A one-dimensional cluster ABC with contact forces

The real line holds one particle A of mass 4, one particle B of mass 3 and a fixed centre C. H = Σpᵢ²/2mᵢ + Σgᵢⱼδ(xᵢ − xⱼ) over three pairs (ħ = 1), where g(AB) = −4, g(AC) = 0 and g(BC) = −1. Is ABC stable, and where is the bottom E of its spectrum?

Decimal bounds, including those on the margin of stability, are rounded outwards (lower ones down, upper ones up). Percentages come from the printed bounds.

A pair of reduced mass μ has the cusp exp(−κ|x|), with κ = −μg: κ(AB) = 4 × 12/7 = 48/7, κ(AC) = 0 × 4 = 0 and κ(BC) = 1 × 3 = 3. So AB is bound at −½ × 48/7 × 4 = −96/7 and BC is bound at −½ × 3 × 1 = −3/2.

Share each particle's kinetic energy equally among its attractive pairs (one for A, two for B), which then have reduced masses μ(AB) = 12/5 and μ(BC) = 6. That gives E ≥ −Σμg²/2 = −111/5 = −22.2000.

Barta: E is at least the least Hψ/ψ of any positive ψ. The product ψ of the three cusps cancels every δ, and decays in each gap at the rate a = Σκ of the pairs spanning it. With vᵢ = −∂ᵢ ln ψ/mᵢ, the three orderings up to reflection have
ordering | a | v | Hψ/ψ = −Σ½mv² | probability
ABC | 48/7, 3 | −12/7, 9/7, 0 | −288/49 − 243/98 = −117/14 | 1/2
ACB | 48/7, 69/7 | −12/7, 0, 23/7 | −288/49 − 1587/98 = −309/14 | 7/46
BAC | 69/7, 3 | −23/7, 12/7, 0 | −1587/98 − 288/49 = −309/14 | 8/23
The least value, in ACB and BAC, proves E ≥ −309/14 ≥ −22.0715. The probabilities go as 1/Πa, and averaging gives E ≤ −213/14 ≤ −15.2142.

The v need not be a gradient. Squaring ∂ᵢ + mᵢvᵢ proves E ≥ −max Σ½mv² whenever the separation speeds of two neighbours, before and after their exchange, add up to at least −2g: 8 for AB, 0 for AC and 2 for BC. The centre C keeps v = 0. The optimum rounds to this, with v reversed and negated in mirror images.
ordering | v | Σ½mv²
ABC | −2.75, 0.98, 0 | 16.5656
ACB | −1.29, 0, 2.98 | 16.6488
BAC | −2.98, 1.29, 0 | 16.6488
In BAC, for instance, BA has 4.27 + 3.73 = 8 with ABC and AC has −1.29 + 1.29 = 0 with BCA. Hence E ≥ −16.6488.

For an upper bound, let the rate in a gap depend freely on the two groups that it separates: a = 8.5 for A–BC, 9.2 for B–AC and 4.8 for C–AB.
ordering | probability | v | Σ½mv² | contacts Σga
ABC | 0.4089 | −2.125, 37/30, 0 | 11.31 | −34 − 4.8 = −38.8
ACB | 0.2133 | −2.125, 0, 46/15 | 23.14 | −9.2
BAC | 0.3778 | −46/15, 1.1, 0 | 16.53 | −36.8
The unrounded entries give E ≤ −15.9245, and sums of 3, 8 and 24 such functions give −16.0279, −16.1238 and −16.1416 (0.70 s).

Against E ≤ −16.1416, relative gaps are 38% for shared kinetic energy, 37% for Barta and 3.0% for the unrounded v, whose bound is −16.6223 (8 ms). Uncertified, the optimum's multipliers (and the trial state) give probability 0.319 (0.381) to ABC, 0.393 (0.369) to BAC and 0.288 (0.250) to ACB, while ⟨δ⟩ is 7.02 (6.99) for AB, 2.97 (3.62) for AC and 5.15 (4.32) for BC.

Thresholds are −96/7 for C + AB, −3/2 for A + BC and 0 for B + AC. So ABC is stable, by at least 2.4273 and at most 2.9081, against C + AB.